Extended Bose–Hubbard model on the plane of coupled ladders at fixed chemical potential: moment bootstrap

Each site of the infinite plane of coupled ladders (a square lattice whose horizontal bonds are, column by column, rungs and links) holds any number of bosons, n = b†b. A site has 2 leg bonds, 1 rung bond and 1 link bond.
H = −Σ_leg (b_i†b_j + h.c.) − ½ Σ_rung (b_i†b_j + h.c.) − ¼ Σ_link (b_i†b_j + h.c.) + (3/2) Σ_leg n_i n_j + ¾ Σ_rung n_i n_j + (3/8) Σ_link n_i n_j + (5/2) Σ n_i(n_i − 1) − 4 Σ n_i.
Bound e, the lowest energy per site over all particle numbers.

Bounds and proved ranges are rounded outwards (lower ends down, upper ends up). Gaps come from the rounded bounds.

For a first lower bound, dropping (b_i − b_j)†(b_i − b_j) ≥ 0 and n_i n_j ≥ 0 from every bond leaves (5/2)n(n − 1) − (27/4)n on each site. For n = 0, 1, 2, … this convex function starts 0, −27/4, −17/2, −21/4, 3, so e ≥ −17/2.

Trial states give the upper bounds −3.135 from a mean-field product with ⟨n⟩ = 0.89 and |⟨b⟩| = 0.86; −3.296 from a product of clusters of 4 sites.

The bootstrap works with the moments of a large periodic lattice's ground state, which stays a ground state when averaged over the space group, complex conjugation and the global phase. Let 1 be a neighbour of site 0 across a leg bond, 2 be a neighbour across a rung bond and 3 be a neighbour across a link bond, and average over the choices. Then
e = −4⟨n⟩ + (5/2)⟨b†²b²⟩ − 2⟨b₀†b₁⟩ − ½⟨b₀†b₂⟩ − ¼⟨b₀†b₃⟩ + (3/2)⟨n₀n₁⟩ + (3/8)⟨n₀n₂⟩ + (3/16)⟨n₀n₃⟩.
Minimizing this under constraints that the ground state obeys gives a lower bound. For any operators O, the matrix ⟨O†O′⟩ is positive (positivity), and ⟨[H, O]⟩ = 0 (stationarity). As no O can lower the energy, the matrix G(O, O′) = ½⟨O†[H, O′] + O′†[H, O]⟩ is positive too (stability). For example,
G(b, b) = 4⟨n⟩ − 5⟨b†²b²⟩ + 2⟨b₀†b₁⟩ + ½⟨b₀†b₂⟩ + ¼⟨b₀†b₃⟩ − 3⟨n₀n₁⟩ − ¾⟨n₀n₂⟩ − (3/8)⟨n₀n₃⟩
G(b†, b†) = −4 + (81/8)⟨n⟩ + 5⟨b†²b²⟩ − 2⟨b₀†b₁⟩ − ½⟨b₀†b₂⟩ − ¼⟨b₀†b₃⟩ + 3⟨n₀n₁⟩ + ¾⟨n₀n₂⟩ + (3/8)⟨n₀n₃⟩
G(n, n) = 2⟨b₀†b₁⟩ + ½⟨b₀†b₂⟩ + ¼⟨b₀†b₃⟩
G(b², b²) = 3⟨b†²b²⟩ − 10⟨b†³b³⟩ + 4⟨b₀†²b₀b₁⟩ + ⟨b₀†²b₀b₂⟩ + ½⟨b₀†²b₀b₃⟩ − 6⟨b₀†²b₁†b₀²b₁⟩ − (3/2)⟨b₀†²b₂†b₀²b₂⟩ − ¾⟨b₀†²b₃†b₀²b₃⟩
G(b†b², b†b²) = −⟨b†²b²⟩ − 11⟨b†³b³⟩ − 5⟨b†⁴b⁴⟩ + 4⟨b₀†²b₀b₁⟩ + ⟨b₀†²b₀b₂⟩ + ½⟨b₀†²b₀b₃⟩ − 3⟨b₀†²b₁†b₀²b₁⟩ − ¾⟨b₀†²b₂†b₀²b₂⟩ − (3/8)⟨b₀†²b₃†b₀²b₃⟩ + 2⟨b₀†³b₀²b₁⟩ + ½⟨b₀†³b₀²b₂⟩ + ¼⟨b₀†³b₀²b₃⟩ − 3⟨b₀†³b₁†b₀³b₁⟩ − ¾⟨b₀†³b₂†b₀³b₂⟩ − (3/8)⟨b₀†³b₃†b₀³b₃⟩
G(b†², b†²) = −6 + (129/2)⟨n⟩ + 57⟨b†²b²⟩ + 10⟨b†³b³⟩ − 8⟨b₀†b₁⟩ − 2⟨b₀†b₂⟩ − ⟨b₀†b₃⟩ + 24⟨n₀n₁⟩ + 6⟨n₀n₂⟩ + 3⟨n₀n₃⟩ − 4⟨b₀†²b₀b₁⟩ − ⟨b₀†²b₀b₂⟩ − ½⟨b₀†²b₀b₃⟩ + 6⟨b₀†²b₁†b₀²b₁⟩ + (3/2)⟨b₀†²b₂†b₀²b₂⟩ + ¾⟨b₀†²b₃†b₀²b₃⟩
G(b, b†b²) = −⟨b†²b²⟩ − 5⟨b†³b³⟩ + 2⟨b₀†²b₀b₁⟩ + ½⟨b₀†²b₀b₂⟩ + ¼⟨b₀†²b₀b₃⟩ − 3⟨b₀†²b₁†b₀²b₁⟩ − ¾⟨b₀†²b₂†b₀²b₂⟩ − (3/8)⟨b₀†²b₃†b₀²b₃⟩

The first rung is positivity for the operators 1, b₀², b₀³, and b, b† and n on site 0 and its 4 neighbours. Later rungs add stationarity and stability, which grow with the moments in use, and these groups of operators with their adjoints (not counting any that the first rung has):
hops (8 operators): b_i†b_j, n_j on bonds at site 0
far (40 operators): b within three steps
two-step (28 operators): b_i†b_k for two-step paths that contain site 0
cubics (42 operators): b_i, n_i b_i, n_i b_j, b_i†b_j² on the hops' bonds
pairs (17 operators): b_i², b_i b_j there
quartics (25 operators): b_i†²b_i², b_i†²b_i b_j, n_i n_j there
integers: ⟨O†(n₀ − m)(n₀ − m − 1)O′⟩ is positive, for m = 0…3 and O of degree 2 or less
Each dual certificate is checked in interval arithmetic. Its residual is controlled by a priori bounds ⟨b†ᵏbᵏ⟩ ≤ 2.4, 3.2, 3.3, 3.1, … for k = 1, 2, …, which follow from G(bᵏ, bᵏ) ≥ 0.

Each row keeps the earlier constraints. Where there was a choice, the first column shows the gap that each candidate would leave, and the best was taken. Gaps to −3.296 are relative to the size of the best trial state's hopping energy, which is 2.09.
gap if added | added | moments | largest matrix | e ≥ | gap | seconds (other candidates excluded)
– | first rung | 17 | 6 | −4.689 | 67% | 0.02
– | stationarity and stability | 53 | 6 | −4.689 | 67% | 0.03
hops 22%, far 67%, two-step 35%, cubics 33%, pairs 67%, quartics 67%, integers 67% | hops | 234 | 14 | −3.757 | 22% | 0.1
far 22%, two-step 18%, cubics 17%, pairs 19%, quartics 17%, integers 22% | quartics | 502 | 39 | −3.654 | 17% | 0.3
far 17%, two-step 14%, cubics 16%, pairs 17%, integers 17% | two-step | 651 | 67 | −3.581 | 14% | 0.5
far 13%, cubics 12%, pairs 13%, integers 13% | cubics | 1524 | 67 | −3.542 | 12% | 3
far 10%, pairs 12%, integers 12% | far | 3097 | 67 | −3.510 | 10% | 23
pairs 10%, integers 10% | integers | 3122 | 67 | −3.508 | 10% | 25
– | pairs | 3122 | 67 | −3.506 | 10% | 25
The last rung has 230 stationarity equations. Its gap is 14% without stability, 14% without hops, 12% without quartics, 12% without cubics, 12% without two-step, 12% without far and still 10% without any one of stationarity, integers or pairs.

Some optimal moments of the first and last rungs follow. They are uncertified, and quantities at an optimum use their unrounded values. Extremizing a moment on the last rung, with the energy held below the best trial state's, proves a range for it. A dash marks a first-rung moment that isn't in e, or a range that wasn't calculated.
moment | first rung | last rung | proved range
⟨n⟩ | 1.01 | 0.92 | 0.77 to 1.04
⟨b†²b²⟩ | 0.01 | 0.36 | 0.17 to 0.58
⟨b₀†b₁⟩ | 1.01 | 0.81 | 0.56 to 0.91
⟨b₀†b₂⟩ | 1.014 | 0.740 | –
⟨b₀†b₃⟩ | 1.014 | 0.687 | –
⟨n₀n₁⟩ | 1.028 | 0.676 | –
⟨b†³b³⟩ | – | 0.059 | –
At the last optimum, G(b, b†b²)² ≤ G(b, b) G(b†b², b†b²) reads 0.202² ≤ 1.18 × 0.780. The bounds leave open whether the density is exactly 1. In all, −3.506 ≤ e ≤ −3.296. Fitted to the last rung's moments, the operator A ≈ b₀ + 0.63n₀b₀ − 0.69 Σ_leg b_j − 0.37 Σ_rung b_j − 0.24 Σ_link b_j + 0.13n₀ Σ_leg b_j + 0.048n₀ Σ_rung b_j − 0.0058n₀ Σ_link b_j + 0.24 Σ_leg n_j b_j + 0.16 Σ_rung n_j b_j − 0.017 Σ_link n_j b_j has ⟨A†A⟩ = 0.014 before rounding, against 0.92 for its first term alone, so its square is a nearly tight constraint.

With stationarity, stability, hops, quartics and two-step added, at other chemical potentials:
coefficient of Σ n | e ≥ | trial state's e | ⟨n⟩
−3/2 | −1.65 | −1.40 | 0.41 to 0.78
−11/4 | −2.53 | −2.25 | 0.55 to 0.92
−21/4 | −4.82 | −4.51 | 0.84 to 1.20
−13/2 | −6.24 | −5.91 | 0.98 to 1.35